Laser alignment of 2-fluoro-3-methylfuran at 30 GW/cm²

Treat 2-fluoro-3-methylfuran (SMILES Cc1ccoc1F) as a rigid rotor with polarizabilities 11.06, 9.63 and 6.29 Å³ along its principal axes of inertia a, b and c (B3LYP/def2-SVPD), in a linearly polarized, nonresonant laser. With no angular momentum about the polarization, a state is a function of the polarization's direction n = (x, y, z) in that frame. In GHz, with L = −i n×∇ on the unit sphere, rounded rotational constants, a coupling of 0.3163 per Å³·GW/cm² and an isotropic shift dropped,

H = 3.69 L_x² + 3.3 L_y² + 1.76 L_z² − 45.3x² − 31.7y².

Ignoring nuclear spin, bound the ground level E, the distance δ to the lowest level that is odd under n → −n, and the alignment ⟨x²⟩. All claims are about this model, not about experiment.

Bounds, including derived ones, are rounded outwards (lower ones down, upper ones up). Percentages come from the printed numbers.

Write X = x², Y = y² and Z = z², so that X + Y + Z = 1. Since ‖(iL_x − w·yz)ψ‖² ≥ 0, L_x² ≥ w(Z − Y) − w²YZ for any real w, and cyclically for the other axes. The choices w = (−1.37, 3.015, −2.15) give

3.69 L_x² ≥ −5.0553(Z − Y) − 6.925761YZ,
3.3 L_y² ≥ 9.9495(X − Z) − 29.9977425ZX,
1.76 L_z² ≥ −3.784(Y − X) − 8.1356XY,

so H ≥ U ≈ −31.567X − 30.429Y − 15.005Z − 6.926YZ − 29.998ZX − 8.136XY. A quadratic on a triangle is lowest at a corner, or at a stationary point of an edge or of the inside. The corners give −31.567, −30.429 and −15.005, and the stationary points −33.071 at (0.776, 0, 0.224), −33.071 at (0.57, 0.43, 0) and −33.072 at (0.665, 0.232, 0.103). Hence E ≥ −33.08, where the potential alone gives −45.3.

The table shows what each square is worth, with the other w's optimized again. If the w's add to zero, U is the local energy of the exponential of a quadratic form, as in Barta's method. Slack is the distance to the best upper bound below, −31.549218633, relative to the zero-point energy 13.8.

choice | bound | slack
all three free | −33.08 | 11%
sum zero: (−1.09, 3.05, −1.96) | −33.17 | 12%
without 3.69 L_x² | −33.82 | 16%
without 3.3 L_y² | −39.23 | 56%
without 1.76 L_z² | −35.00 | 25%

From above, |x|² has ⟨x²⟩ = 5/7 and energy 5.06·4/3 − 45.3·5/7 − 31.7/7, so E ≤ −30.13, too high by 10% of the zero-point energy. To converge, keep the spherical harmonics of one parity up to degree J (Ritz's upper bound), and among the rest replace the potential by −45.3. That lowers H and leaves only degree J + 2 coupled, while higher degrees lie above 1.76(J + 4)(J + 5) − 45.3.

J (even, odd) | E | odd level | δ | time
0, 1 | [−38, −25] | [−32.3, −28.4] | [−8, 10] | 10 ms
2, 3 | [−31.69, −31.24] | [−30.671, −30.603] | [0.56, 1.09] | 10 ms
4, 5 | [−31.5499, −31.5457] | [−30.65640, −30.65604] | [0.8893, 0.8939] | 20 ms
6, 7 | [−31.549220, −31.549206] | [−30.65635530, −30.65635460] | [0.892850, 0.892866] | 20 ms
8, 9 | [−31.549218651, −31.549218633] | [−30.656355247, −30.656355243] | [0.892863, 0.892864] | 20 ms

This passes the three squares at J = 2. Without the laser δ would be 5.06, so it is now 0.18 of that. E is concave in the coefficient 45.3 of −x², with slope −⟨x²⟩. It is at least −31.232 at 44.8 and −31.8692 at 45.8, and at most −31.5492 midway. So (−31.232 + 31.5492)/0.5 ≤ ⟨x²⟩ ≤ (−31.5492 + 31.8692)/0.5, and the a axis of 2-fluoro-3-methylfuran has 0.6344 ≤ ⟨x²⟩ ≤ 0.6400. The last Ritz state has means (0.637, 0.22, 0.143) for (X, Y, Z), uncertified.

Gaps and ratios use the printed bounds unless stated. Intermediate decimals and uncertified values are each rounded from full precision.